A ferromagnet with one antiferromagnetic bond on an open ladder of four rungs

For spins ½, Dᵢⱼ = 1/4 − Sᵢ·Sⱼ projects a pair on its singlet. Up to which K is the polarized state, of energy 0, a ground state?
  (a) H = D₁₂ + 4D₁₃ + 4D₂₄ + D₃₄ + 3D₃₅ + D₅₆ + 4D₅₇ + 4D₆₈ + D₇₈ − K·D₄₆
  (b) H = D₁₂ + D₁₃ + 2D₂₄ + 2D₃₄ + 2D₃₅ + 2D₄₆ + 2D₅₇ + D₆₈ + D₇₈ − K·D₅₆
  (c) H = 4D₁₃ + D₂₄ + D₃₄ + D₃₅ + D₄₆ + D₅₆ + 4D₅₇ + D₆₈ + D₇₈ − K·D₁₂
  (d) H = D₁₂ + D₁₃ + D₂₄ + D₃₄ + 4D₄₆ + D₅₆ + D₅₇ + 4D₆₈ + D₇₈ − K·D₃₅

Bounds are rounded outwards (lower ones down, upper ones up).

(a) By the octopus inequality of Caputo, Liggett and Richthammer, a star of positive couplings obeys Σᵢ JᵢDₖᵢ ≥ Σ JᵢJⱼDᵢⱼ/ΣJ, summed over the pairs of its ends, just as a star of conductances equals a mesh. Remove sites 1, 2, 3, 7, 8 and 5 in turn:
  D₁₂ + 4D₁₃ ≥ (4/5)D₂₃
  (4/5)D₂₃ + 4D₂₄ ≥ (2/3)D₃₄, making (5/3)D₃₄
  (5/3)D₃₄ + 3D₃₅ ≥ (15/14)D₄₅
  4D₅₇ + D₇₈ ≥ (4/5)D₅₈
  (4/5)D₅₈ + 4D₆₈ ≥ (2/3)D₅₆, making (5/3)D₅₆
  (15/14)D₄₅ + (5/3)D₅₆ ≥ (15/23)D₄₆
So H ≥ (15/23 − K)D₄₆, whatever the number of flipped spins.

One flipped spin with amplitudes cᵢ has 2⟨ψ|Dᵢⱼ|ψ⟩ = (cᵢ − cⱼ)². Take the network's voltages, in reverse order: c₄ = 46, c₆ = 0,
  c₅ = (14c₆ + 9c₄)/23 = 18
  c₈ = (5c₆ + c₅)/6 = 3
  c₇ = (4c₅ + c₈)/5 = 15
  c₃ = (5c₄ + 9c₅)/14 = 28
  c₂ = (5c₄ + c₃)/6 = 43
  c₁ = (c₂ + 4c₃)/5 = 31
Then 2⟨ψ|H|ψ⟩ = 12² + 4·3² + 4·3² + 18² + 3·10² + 18² + 4·3² + 4·3² + 12² − 46²K = 1380 − 2116K. The threshold is exactly K = 15/23 ≈ 0.6522.

Subtracting the mean of c leaves this unchanged, and makes the squared norm 6268 − 184²/8 = 2036. At K = 1, then, the ground-state energy is at least 15/23 − 1 = −8/23 ≥ −0.3479 and at most (1380 − 2116)/(2·2036) = −92/509 ≤ −0.1807. Numerically (uncertified) it is −0.190.

(b) Remove sites 1, 2, 3, 4, 7 and 8 in turn:
  D₁₂ + D₁₃ ≥ (1/2)D₂₃
  (1/2)D₂₃ + 2D₂₄ ≥ (2/5)D₃₄, making (12/5)D₃₄
  (12/5)D₃₄ + 2D₃₅ ≥ (12/11)D₄₅
  (12/11)D₄₅ + 2D₄₆ ≥ (12/17)D₅₆
  2D₅₇ + D₇₈ ≥ (2/3)D₅₈
  (2/3)D₅₈ + D₆₈ ≥ (2/5)D₅₆, making (94/85)D₅₆
So H ≥ (94/85 − K)D₅₆.

The voltages are c₅ = 85, c₆ = 0,
  c₈ = (3c₆ + 2c₅)/5 = 34
  c₇ = (2c₅ + c₈)/3 = 68
  c₄ = (11c₆ + 6c₅)/17 = 30
  c₃ = (6c₄ + 5c₅)/11 = 55
  c₂ = (4c₄ + c₃)/5 = 35
  c₁ = (c₂ + c₃)/2 = 45
Then 2⟨ψ|H|ψ⟩ = 10² + 10² + 2·5² + 2·25² + 2·30² + 2·30² + 2·17² + 34² + 34² − 85²K = 7990 − 7225K. The threshold is exactly K = 94/85 ≈ 1.1059.

The squared norm becomes 20180 − 352²/8 = 4692. At K = 2, then, the ground-state energy is at least 94/85 − 2 = −76/85 ≥ −0.8942 and at most (7990 − 14450)/(2·4692) = −95/138 ≤ −0.6884. Numerically it is −0.737.

(c) Remove sites 7, 8, 5, 6, 3 and 4 in turn:
  4D₅₇ + D₇₈ ≥ (4/5)D₅₈
  (4/5)D₅₈ + D₆₈ ≥ (4/9)D₅₆, making (13/9)D₅₆
  D₃₅ + (13/9)D₅₆ ≥ (13/22)D₃₆
  (13/22)D₃₆ + D₄₆ ≥ (13/35)D₃₄, making (48/35)D₃₄
  4D₁₃ + (48/35)D₃₄ ≥ (48/47)D₁₄
  (48/47)D₁₄ + D₂₄ ≥ (48/95)D₁₂
So H ≥ (48/95 − K)D₁₂.

The voltages are c₁ = 95, c₂ = 0,
  c₄ = (47c₂ + 48c₁)/95 = 48
  c₃ = (35c₁ + 12c₄)/47 = 83
  c₆ = (22c₄ + 13c₃)/35 = 61
  c₅ = (9c₃ + 13c₆)/22 = 70
  c₈ = (5c₆ + 4c₅)/9 = 65
  c₇ = (4c₅ + c₈)/5 = 69
Then 2⟨ψ|H|ψ⟩ = 4·12² + 48² + 35² + 13² + 13² + 9² + 4·1² + 4² + 4² − 95²K = 4560 − 9025K. The threshold is exactly K = 48/95 ≈ 0.5053.

The squared norm becomes 35825 − 491²/8 = 45519/8. At K = 1, then, the ground-state energy is at least 48/95 − 1 = −47/95 ≥ −0.4948 and at most (4560 − 9025)/(2·(45519/8)) ≤ −0.3923. Numerically it is −0.409.

(d) Remove sites 1, 2, 4, 7, 8 and 6 in turn:
  D₁₂ + D₁₃ ≥ (1/2)D₂₃
  (1/2)D₂₃ + D₂₄ ≥ (1/3)D₃₄, making (4/3)D₃₄
  (4/3)D₃₄ + 4D₄₆ ≥ D₃₆
  D₅₇ + D₇₈ ≥ (1/2)D₅₈
  (1/2)D₅₈ + 4D₆₈ ≥ (4/9)D₅₆, making (13/9)D₅₆
  D₃₆ + (13/9)D₅₆ ≥ (13/22)D₃₅
So H ≥ (13/22 − K)D₃₅.

The voltages are c₃ = 88, c₅ = 0,
  c₆ = (13c₅ + 9c₃)/22 = 36
  c₈ = (8c₆ + c₅)/9 = 32
  c₇ = (c₅ + c₈)/2 = 16
  c₄ = (c₃ + 3c₆)/4 = 49
  c₂ = (2c₄ + c₃)/3 = 62
  c₁ = (c₂ + c₃)/2 = 75
Then 2⟨ψ|H|ψ⟩ = 13² + 13² + 13² + 39² + 4·13² + 36² + 16² + 4·4² + 16² − 88²K = 4576 − 7744K. The threshold is exactly K = 13/22 ≈ 0.5909.

The squared norm becomes 22190 − 358²/8 = 12339/2. At K = 1, then, the ground-state energy is at least 13/22 − 1 = −9/22 ≥ −0.4091 and at most (4576 − 7744)/(2·(12339/2)) = −352/1371 ≤ −0.2567. Numerically it is −0.292.